Stability against breakup of charges (+3, −2, +1, −1, −1) of masses (10, 3, 1, 1, 1) in a plane

Five point charges move in a continuous plane, with H = Σ pᵢ²/2mᵢ + Σᵢ<ⱼ qᵢqⱼ/rᵢⱼ and ħ = 1. Particles 1 to 5 have charges +3, −2, +1, −1, −1 and masses 10, 3, 1, 1, 1. E is the bottom of the spectrum, at zero total momentum, with identical particles symmetric in space. Labels such as 12 name groups of particles. Is there a bound state, and by how much?

All bounds are rounded outwards (lower ones down, upper ones up). Percentages come from the printed numbers and, except the first trial function's, are rounded down.

By the HVZ theorem the continuum starts at the lowest breakup into two fragments. A trial energy proves binding only against lower bounds on those. A fragment with no attraction counts as 0, and a pair with attraction −g/r and ν = 1/mᵢ + 1/mⱼ has −2g²/ν. Triples are bounded below by a verified local energy (Barta) or by their pairs, and quadruples by a splitting into triples. Upper bounds come from Gaussians or from their own breakups. Rounded outwards:
12: g = 6, ν = 13/30, energy [−166.154, −166.153]
14, 15: g = 3, ν = 1.1, energy [−16.364, −16.363]
23: g = 2, ν = 4/3, energy −6
34, 35: g = 1, ν = 2, energy −1
123: [−166.417, −166.153], not shown to be below its pair 12
124, 125: [−169.035, −168.197], at least 1.2% below its pair 12
134, 135: [−16.390, −16.363], not shown to be below its pair 14
145: [−26.873, −26.815], at least 63% below its pair 14
234, 235: [−6.012, −6.000], not shown to be below its pair 23
345: [−1.130, −1.121], at least 12% below its pair 34
1234, 1235: [−169.033, −168.200]
1245: [−169.364, −168.454]
1345: [−26.952, −26.815]
2345: [−6.011, −6.000]

The breakups, up to symmetry, are:
fragments | their charges | energy
124 + 35 | 0, 0 | [−170.035, −169.197]
1245 + 3 | −1, +1 | [−169.364, −168.454]
1234 + 5 | +1, −1 | [−169.033, −168.200]
345 + 12 | −1, +1 | [−167.284, −167.274]
123 + 45 | +2, −2 | [−166.417, −166.153]
145 + 23 | +1, −1 | [−32.873, −32.815]
1345 + 2 | +2, −2 | [−26.952, −26.815]
234 + 15 | −2, +2 | [−22.376, −22.363]
134 + 25 | +3, −3 | [−16.390, −16.363]
2345 + 1 | −3, +3 | [−6.011, −6.000]
245 + 13 | −4, +4 | 0
The threshold is in [−170.035, −169.197].

A first trial function is exp(−Σ aᵢⱼrᵢⱼ²), with a₁₂ = 300, a₁₄ = a₁₅ = 0.63, a₂₃ = 0.073, a₃₄ = a₃₅ = 0.13 and the rest zero. Its kinetic energy is Σaν ≈ (300 × 13/30 + 2 × 0.63 × 1.1 + 0.073 × 4/3 + 2 × 0.13 × 2) ≈ 132.0. Each ⟨1/r⟩ is √(2π/Ω), where Ω is the pair's resistance in a network of conductances aᵢⱼ: Ω₁₂ = 0.003333, Ω₁₃ = 3.466, Ω₁₄ = Ω₁₅ = 1.417, Ω₂₃ = 3.468, Ω₂₄ = Ω₂₅ = 1.420, Ω₃₄ = Ω₃₅ = 3.698, Ω₄₅ = 2.632. The potential energy is −6 × 43.42 + 3 × 1.346 − 6 × 2.106 − 2 × 1.346 + 4 × 2.104 − 2 × 1.303 + 1.545 ≈ −264.5. The total, about −132.5, is 22% short of −170.035.

Sums of such Gaussians, symmetrized and with every aᵢⱼ locally optimized as a random search adds terms, under a growing cap on their widths, give in ball arithmetic the upper bounds U. Margins are relative, and rounded down.
Gaussians | U | margin below −170.035 | below −169.197 (no proof) | seconds
1 | −132.8 | −21.9% | −21.6% | 0.04
4 | −167.8 | −1.32% | −0.826% | 0.2
12 | −169.0 | −0.609% | −0.117% | 1.1
35 | −169.435 | −0.353% | 0.140% | 2.5
100 | −169.553 | −0.284% | 0.210% | 6.9
300 | −169.573 | −0.272% | 0.222% | 33

The best U is 0.38 below the fragments' own upper bound, but two upper bounds prove nothing. Binding stays unproved until 124 + 35 can be shown to lie above −169.573. A separate splitting of H into triples gives E ≥ −171.47, so the binding energy is at most 2.28.

In the last trial state (⟨1/r⟩ is rounded so as to raise the energy, and ⟨r⟩ is uncertified):
pairs | qᵢqⱼ | ⟨1/r⟩ | ⟨r⟩ | ⟨r⟩ of the pair alone
12 | −6 | 55.303 | 0.0362 | 0.0361
13 | +3 | 1.3142 | 1.15 | –
14, 15 | −3 | 3.0954 | 0.735 | 0.183
23 | −2 | 1.3213 | 1.15 | 0.333
24, 25 | +2 | 2.9907 | 0.736 | –
34, 35 | −1 | 1.7235 | 1.10 | 1.00
45 | +1 | 1.4290 | 1.12 | –